The best order of 5 unequal ions in a linear harmonic trap

5 classical particles move on the x axis: 3 of kind A (charge q = 1, trap energy 0.5x²), 1 of kind B (charge q = 2, trap energy x²) and 1 of kind C (charge q = 4, trap energy 2x²). A pair at distance r adds qq′/r. Find the order in the ground state, and enclose its energy E₀.

Bounds, including the cost of other orders, are rounded outwards (lower ones down, upper ones up), and the closest rival's energy down and its slack up. Percentages come from the printed bounds.

Clusters first. Write each trap energy as kx²/2. The k total 9, so Lagrange's identity bounds the trap energy below by Σ_pairs kk′r²/18, and each pair can be minimized alone.
pair | number | energy | best r | minimum
AA | 3 | (1/18)r² + 1/r | 2.08 | 0.7211
AB | 3 | (1/9)r² + 2/r | 2.08 | 1.4422
AC | 3 | (2/9)r² + 4/r | 2.08 | 2.8845
BC | 1 | (4/9)r² + 8/r | 2.08 | 5.7690
So E₀ ≥ 20.91. The sum of a triple's three such pair energies has the minimum (certified as below) AAA 2.414 (×1), ABA 3.931 (×3), ACA 6.876 (×3), ACB 10.804 (×3). Each pair lies in 3 triples, and dividing the total by 3 gives E₀ ≥ 22.41. The 5 clusters of 4, divided by 3, give 23.91.

In a fixed order each pair energy is convex in x′ − x, so it lies above its tangent at trial positions, a constant force qq′/r². The particles then decouple. With G the net force on one from the others, minimizing kx²/2 − Gx gives E ≥ E_trial − Σ (kx − G)²/(2k) for that whole order. Take AACBA at −2.38, −1.5, −0.23, 1.24, 2.35. For each later particle, a row gives the distance, the pair energy and the force on that particle.
A₁ | 0.88, 1.13636, 1.291 | 2.15, 1.86047, 0.865 | 3.62, 0.55249, 0.153 | 4.73, 0.21142, 0.045
A₂ | 1.27, 3.14961, 2.48 | 2.74, 0.72993, 0.266 | 3.85, 0.25974, 0.067
C₃ | 1.47, 5.44218, 3.702 | 2.58, 1.55039, 0.601
B₄ | 1.11, 1.8018, 1.623
particle | G | kx | slack
A₁ | −2.354 | −2.38 | 0.000338
A₂ | −1.522 | −1.5 | 0.000242
C₃ | −0.958 | −0.92 | 0.000181
B₄ | 2.498 | 2.48 | 8.10×10⁻⁵
A₅ | 2.336 | 2.35 | 9.80×10⁻⁵
The rows' pair energies sum to 3.76074 + 4.13928 + 6.99257 + 1.8018, and the trap adds 8.36185. The minimum for AACBA is therefore in [25.0552, 25.0563].

trial for AACBA | lower | upper | gap/E₀
equal spacing 1.2 from −2.5, matched to the equilibrium | 22.1 | 25.6 | 14%
equilibrium rounded to 0.1 | 24.94 | 25.09 | 0.60%
equilibrium rounded to 0.01 | 25.05527 | 25.05623 | 0.0038%
equilibrium rounded to 0.001 | 25.056030 | 25.056047 | 6.8×10⁻⁵%
Measured from the final upper bound, the cluster bounds leave 17%, 11% and 4.6%.

The closest rival, AABCA, taken at −2.45, −1.6, −0.65, 0.78, 2.24, has the unbalanced forces 0.02, −0.006, −0.018, 0.005, −0.011, so it can't go below its energy less its slack, 25.241 − 0.001 = 25.24. Certifying all 10 orders (up to reflection) at their equilibria, in interval arithmetic, took 0.01 s.
rank | order | spacings | E, at least
1 | AACBA | 0.87, 1.27, 1.47, 1.11 | 25.056044
2 | AABCA | 0.85, 0.95, 1.43, 1.46 | 25.240
3 | AACAB | 0.87, 1.27, 1.21, 1.00 | 25.268
4 | ABACA | 1.08, 0.92, 1.18, 1.45 | 25.306
5 | AAACB | 0.84, 0.74, 1.19, 1.57 | 25.356
6 | ACAAB | 1.45, 1.16, 0.70, 0.95 | 25.582
7 | AABAC | 0.84, 0.93, 0.89, 1.19 | 25.911
8 | AAABC | 0.82, 0.72, 0.88, 1.43 | 25.939
9 | ABAAC | 1.07, 0.88, 0.68, 1.17 | 26.042
10 | BAAAC | 0.94, 0.67, 0.67, 1.16 | 26.34
The first equilibrium's energy is at most 25.056045. So 25.056044 ≤ E₀ ≤ 25.056045, and the ground state is AACBA. Any inequivalent order costs at least 0.18 more, about 0.72% of E₀.